Frustrating spins 1 on a triangular bipyramid

All 5 sites have spin s = 1. H = Σ J Sᵢ·Sⱼ over 9 bonds:
J = 2 on 1–3, 2–3
J = 1 on 3–4, 3–5
J = x on 1–2, 1–4, 1–5, 2–4, 2–5
As x rises from 0, bound the first point x* at which the ground state's total spin changes.

Bounds are rounded outwards (lower ones down, upper ones up), and the intercepts and slopes of the states' lines are rounded up. Percentages come from the printed bounds.

Write H = A + xB. For x ≤ 0, Lieb–Mattis applies to the sublattices {1,2,4,5} and {3}, of spins 4×1 = 4 and 1, so S = 3. Let E be the lowest energy with S = 3, and F that of the other 5 sectors. Certified diagonalization (<0.1 s) gives, at x = 0:
S | multiplets | energy ≥ | slope ⟨B⟩ ≤
0 | 6 | −5.001 | −1.999
1 | 15 | −6.001 | 1.001
2 | 15 | −6.796 | 2.920
3 | 10 | −7.663 | 4.891
4 | 4 | −1.702 | 4.875
5 | 1 | 5.999 | 5.001

Split B into solvable pieces, with S(…) summing spins:
  0.5 S(1,2)·S(4,5) ≥ −0.5×2×(2 + 1) = −3
  0.25 S(1,2,4)² ≥ 0; likewise S(1,2,5)²
Pairs in several pieces get their full J: 2×0.5 = 1 on 1–2, 1–4 (and pairs equivalent by symmetry). Subtract the squares' s(s+1) terms, 1.5×2 = 3. So B ≥ −3 − 3 = −6. By Weyl, F ≥ −6.796 − 6x while E's state at x = 0 gives E ≤ −7.662 + 4.891x, so x* ≥ 0.866/10.891 ≥ 0.0795.

E and F are concave, so they lie above their chords and below their states' lines ⟨A⟩ + x⟨B⟩. The spin holds while one of E's lines is under F's chords, and has changed once one of F's lines is under E's chords. A coarse scan first finds the spin changed at x = 0.5, so start there.
x = 0.5: E ≥ −5.246 with line −7.619 + 4.748x, and F ≥ −6.421 (S = 1) with line −5.002 − 2.836x.
  −7.662 + 4.891x minus F's chord is −0.866 at 0 and 1.2045 at 0.5, so x* ≥ 0.5×0.866/2.0705 ≥ 0.20.
  −5.002 − 2.836x minus E's chord is 2.661 at 0 and −1.174 at 0.5, so x* ≤ 0.5×2.661/3.835 ≤ 0.35.
x = 0.3: E ≥ −6.204 with line −7.651 + 4.827x, and F ≥ −6.15 (S = 2) with line −6.336 + 0.625x.
  [0, 0.3] is safe: at worst, at 0.3, −6.202 < −6.150.
  −7.651 + 4.827x minus F's chord is −0.0529 at 0.3 and 1.1835 at 0.5, so x* ≥ 0.3 + 0.2×0.0529/1.2364 ≥ 0.3085.
  −6.336 + 0.625x minus E's chord is 0.0555 at 0.3 and −0.7775 at 0.5, so x* ≤ 0.3 + 0.2×0.0555/0.833 ≤ 0.3134.
x = 0.315: E ≥ −6.1312 with line −7.6501 + 4.8221x, and F ≥ −6.1401 (S = 2) with line −6.3338 + 0.6154x.
  −7.6501 + 4.8221x minus F's chord is −0.05347 at 0.3 and 0.0089615 at 0.315, so x* ≥ 0.3 + 0.015×0.05347/0.0624315 ≥ 0.3128.
  −6.3338 + 0.6154x minus E's chord is 0.05482 at 0.3 and −0.008749 at 0.315, so x* ≤ 0.3 + 0.015×0.05482/0.063569 ≤ 0.3130.

So 0.3128 ≤ x* ≤ 0.3130. The width is 0.064% of the lower end, and Weyl's bound reached 25% of that end. To first order in x, S = 0 would cross at (−5.001 + 7.663)/(4.891 + 1.999) ≈ 0.386. Classical spins start to cant near 0.333. Further diagonalization finds a ground state with S = 2 at x = 0.314; S = 1 at x = 0.5, 1, 1.5, 2, 3, 5 and 10.